An interlayer exciton

The carriers' planes are d = 1 apart, so v = 1/√(r² + 1). In excitonic units the relative motion in the continuum plane has H = −½∇² + V, with V = −v. Enclose E, the lowest level with angular momentum m = 1.

Bounds are rounded outwards (lower ones down, upper ones up), and coefficients so as to lower each tangent and raise the parabola. Gaps and percentages come from the printed numbers.

On radial functions, with measure r dr, H = −½(d²/dr² + (1/r)d/dr) + 0.5/r² + V. Near 0, v ≈ 1 − 0.5r², and far out v ≈ 1/r − 0.5/r³. Since V ≥ −1/r, the Coulomb level with no nodes, n = 3/2, gives E ≥ −1²/(2·1.5²) = −2/9. V is convex in 1/r, so it lies above its tangent at r = 2.7, −0.0419 − 0.8247/r. Hence E ≥ −0.0419 − 0.8247²/(2·1.5²) ≥ −0.1931. V is concave in r², so it lies below the parabola −0.3339 + 0.005812r² that touches at r = 4.3. Its frequency is ω = √0.011624, so E ≤ −0.3339 + 2ω ≤ −0.1182.

The positive function ψ = r (r + 0.54)^(0.324) exp(−0.6r) has
  Hψ/ψ = V − 0.18 + 1.0944/(r + 0.54) + 0.109512/(r + 0.54)².
Interval arithmetic shows that this exceeds −0.181 everywhere, so by Barta's theorem E does too.
Some values, each from the unrounded v:
r | r·v | V | tangent | parabola | Hψ/ψ
0.1 | 0.0995 | −0.995 | −8.29 | −0.334 | 0.802
0.4 | 0.371 | −0.928 | −2.10 | −0.333 | 0.180
1 | 0.707 | −0.707 | −0.867 | −0.328 | −0.130
2 | 0.894 | −0.447 | −0.454 | −0.311 | −0.179
3 | 0.949 | −0.316 | −0.317 | −0.282 | −0.178
4 | 0.970 | −0.243 | −0.248 | −0.241 | −0.176
6 | 0.986 | −0.164 | −0.179 | −0.125 | −0.174
10 | 0.995 | −0.0995 | −0.124 | 0.247 | −0.175
20 | 0.999 | −0.0499 | −0.0831 | 1.99 | −0.176

Temple's E ≥ ⟨H⟩ − variance/(ρ − ⟨H⟩) needs a floor ρ under all but one level of m = 1. The tangent at r = 6.4, with n = 5/2, gives −0.0037 − 0.9645²/(2·2.5²) ≥ −0.0782. That is used as ρ. The trial φ = r (1 + 0.73r)exp(−0.73r) has Hφ = r (1.0658 − 0.1945085r)exp(−0.73r) + Vφ, so ⟨H⟩ ≈ 0.1332 − 0.3070 = −0.1738, the first term being kinetic, with variance 9.29e-5. Subtracting 9.29e-5/0.0956 gives E ≥ −0.1748.

Lehmann's and Ritz's bounds from r (1 + αr)exp(−αr), with a geometric sequence of α chosen afresh in each row. The moments (uncertified) are Ritz's, and the variance is that of the mixture with the highest Temple bound. Gaps are relative to the binding at the best upper bound.
functions | first α | ratio | ⟨r⟩ | ⟨v⟩ | variance | lower | upper | gap/binding | seconds, given the α
1 | 0.73 | – | 3.70 | 0.307 | 9.3e-5 | −0.17473 | −0.17375 | 0.0056 | 0.008
2 | 0.54 | 1.5 | 3.84 | 0.301 | 1.8e-5 | −0.17424 | −0.17405 | 0.0011 | 0.01
3 | 0.63 | 1.5 | 3.84 | 0.301 | 1.1e-5 | −0.17419 | −0.17407 | 6.9e-4 | 0.01
5 | 0.6 | 1.3 | 3.83 | 0.301 | 1.2e-6 | −0.1740923 | −0.1740827 | 5.5e-5 | 0.02
8 | 0.6 | 1.3 | 3.83 | 0.301 | 1.2e-8 | −0.174083023 | −0.174082978 | 2.6e-7 | 0.03

So −0.174083023 ≤ E ≤ −0.174082978. Half of the variance comes from r < 3.0 with one function, and from r < 12 with 8. Relative to the binding energy, the earlier lower bounds fall short of the best upper one by 28% (Coulomb), 11% (tangent) and 4.0% (Barta).

Some low levels:
m, level | tangent | parabola | lower | upper
0, 1 | −0.59 | −0.334 | −0.43383 | −0.43382
1, 1 | −0.1931 | −0.1182 | −0.17409 | −0.17408
0, 2 | −0.1931 | −0.0548 | −0.12118 | −0.12117
2, 1 | −0.0782 | −0.0548 | −0.07660 | −0.07659
1, 2 | −0.0782 | −0.031 | −0.06947 | −0.06946
0, 3 | −0.0782 | −0.01996 | −0.05480 | −0.05479
So 2p lies at least 0.0529 below 2s, with which 1/r makes it degenerate. The first two s levels' upper bounds give binding energies in the ratio 3.6, against 9 for 1/r.